Ground-state bootstrap of three planar rotors with chiral coupling

The angles φⱼ have period 2π, and nⱼ = −i ∂/∂φⱼ has no cut-off. H = n₁² + n₂² + n₃² + V, with
  V = 2 cos φ₃ + 6 sin(φ₁ − φ₃) + 6 sin(φ₁ − φ₂) + 6 sin(φ₂ − φ₃).
Bound the ground energy E₀ on both sides.

Bounds, including derived ones, are rounded outwards (lower ones down, upper ones up). Gaps and growth factors come from the printed numbers.

The ground state is invariant under (φ₁, φ₂, φ₃) → (−φ₂ + π, −φ₁ + π, −φ₃). For an angle θ, write i[H, θ] = 2κm with [θ, m] = i, and V′ = i[m, V]. The stationarity of m sin tθ is the recursion 2κt⟨m cos tθ m⟩ = ⟨V′ sin tθ⟩ − ½κt³⟨cos tθ⟩. For instance, at t = 1:
  θ = φ₁ − φ₃: κ = 2, m = 0.5n₁ − 0.5n₃, V′ = sin φ₃ + 6 cos(φ₁ − φ₃) + 3 cos(φ₁ − φ₂) + 3 cos(φ₂ − φ₃)
    ⟨m cos θ m⟩ = −0.125⟨cos φ₁⟩ − 0.25⟨cos(φ₁ − φ₃)⟩ + 0.375⟨sin(φ₁ − φ₂)⟩ + 0.375⟨sin(φ₂ − φ₃)⟩ + 0.125⟨cos(φ₁ − 2φ₃)⟩ + 0.75⟨sin(2φ₁ − 2φ₃)⟩ + 0.375⟨sin(2φ₁ − φ₂ − φ₃)⟩ + 0.375⟨sin(φ₁ + φ₂ − 2φ₃)⟩
  θ = φ₁ − φ₂: κ = 2, m = 0.5n₁ − 0.5n₂, V′ = 3 cos(φ₁ − φ₃) + 6 cos(φ₁ − φ₂) − 3 cos(φ₂ − φ₃)
    ⟨m cos θ m⟩ = −0.375⟨sin(φ₁ − φ₃)⟩ − 0.25⟨cos(φ₁ − φ₂)⟩ − 0.375⟨sin(φ₂ − φ₃)⟩ + 0.375⟨sin(2φ₁ − φ₂ − φ₃)⟩ + 0.75⟨sin(2φ₁ − 2φ₂)⟩ − 0.375⟨sin(φ₁ − 2φ₂ + φ₃)⟩

For a real periodic F, H is the local energy ε = (H exp F)/exp F plus a positive form in the operators ∂ⱼ − ∂ⱼF. Take
  F = −0.3 cos φ₃ − 0.9 sin(φ₁ − φ₃) − 0.8 sin(φ₁ − φ₂) − 0.9 sin(φ₂ − φ₃)
  ∂₁F = −0.9 cos(φ₁ − φ₃) − 0.8 cos(φ₁ − φ₂)
  ∂₂F = 0.8 cos(φ₁ − φ₂) − 0.9 cos(φ₂ − φ₃)
  ∂₃F = 0.3 sin φ₃ + 0.9 cos(φ₁ − φ₃) + 0.9 cos(φ₂ − φ₃)
  ε = −2.305 − 0.27 sin φ₁ − 0.27 sin φ₂ + 1.7 cos φ₃ + 0.72 cos(φ₁ − φ₃) + 4.2 sin(φ₁ − φ₃) − 0.81 cos(φ₁ − φ₂) + 4.4 sin(φ₁ − φ₂) − 0.72 cos(φ₂ − φ₃) + 4.2 sin(φ₂ − φ₃) + 0.045 cos 2φ₃ + 0.27 sin(φ₁ − 2φ₃) + 0.27 sin(φ₂ − 2φ₃) − 0.81 cos(2φ₁ − 2φ₃) − 0.72 cos(2φ₁ − φ₂ − φ₃) − 0.64 cos(2φ₁ − 2φ₂) − 0.81 cos(φ₁ + φ₂ − 2φ₃) + 0.72 cos(φ₁ − 2φ₂ + φ₃) − 0.81 cos(2φ₂ − 2φ₃)
A sum of squares proves ε ≥ −12.9, so E₀ ≥ −12.9.

At level L, an operator O combines products of up to L of V's exponentials, and of up to L − 1 with one nⱼ. Every state has ⟨O†O⟩ ≥ 0, and the ground state is stationary and has ⟨O†[H, O]⟩ ≥ 0 too. The least and greatest ⟨H⟩ that they allow bound E₀, by exactly checked semidefinite duals. The gap is from the lower bound to the best trial energy, relative to the zero-point energy, E₀ − min V ≈ 5.96.

L | operators | lower, from ⟨O†O⟩ alone | lower | upper | gap | seconds
1 | 12 | −12.09 | −12.02 | none | 0.065 | 0.1
2 | 62 | −11.647 | −11.6361 | −10.33 | 7.7×10⁻⁴ | 7

Trial states give E₀ ≤ −10.92 (a product state) and E₀ ≤ −11.6315 (all |nⱼ| ≤ 9). With constraints left out at level 2:

restriction | lower | distance from the best trial energy grows by
no exponential multiplies an nⱼ | −11.695 | ×14
only multiples of one term's angle | −11.6390 | ×1.6
⟨O†[H, O]⟩ ≥ 0 only at level 1, stationarity kept | −11.646 | ×3.2
no new operator uses φ₁ − φ₂ | −11.642 | ×2.3
no new operator uses φ₃ | −11.675 | ×9.5

The constraints bound other means too. The last two columns are uncertified.

mean of | certified at level 2, with ⟨H⟩ ≤ the trial energy | an optimum of ⟨O†O⟩ ≥ 0 at level 1 | product state
sin(φ₁ − φ₂) | [−0.7104, −0.7089] | −0.71 | −0.67
sin(φ₁ − φ₃) | [−0.7145, −0.7134] | −0.71 | −0.69
cos φ₃ | [−0.8133, −0.8064] | −0.81 | −0.89
n₁² | [0.8975, 0.9060] | 0.77 | 1.01
n₁n₂ | [−0.3586, −0.3514] | −0.30 | 0 within 10⁻⁴
cos(φ₁ − φ₂) | [0.4081, 0.4092] | 0.41 | 0.39
n₃² | [1.0111, 1.0193] | 0.86 | 1.12

O = −sin φ₃ + 0.3 cos(φ₁ − φ₃) − 0.2 sin(φ₁ − φ₃) + 0.3 cos(φ₂ − φ₃) + 0.2 sin(φ₂ − φ₃) has zero mean, ⟨O[H, O]⟩ ≤ 0.307 and ⟨O²⟩ ≥ 0.229, so E₁ − E₀ ≤ 1.341 (diagonalization gives 0.992). The harmonic approximation min V + ½Σω, with min V ≈ −17.588 and ω ≈ 1.11, 5.58, 5.83, gives −11.328, which is provably too high.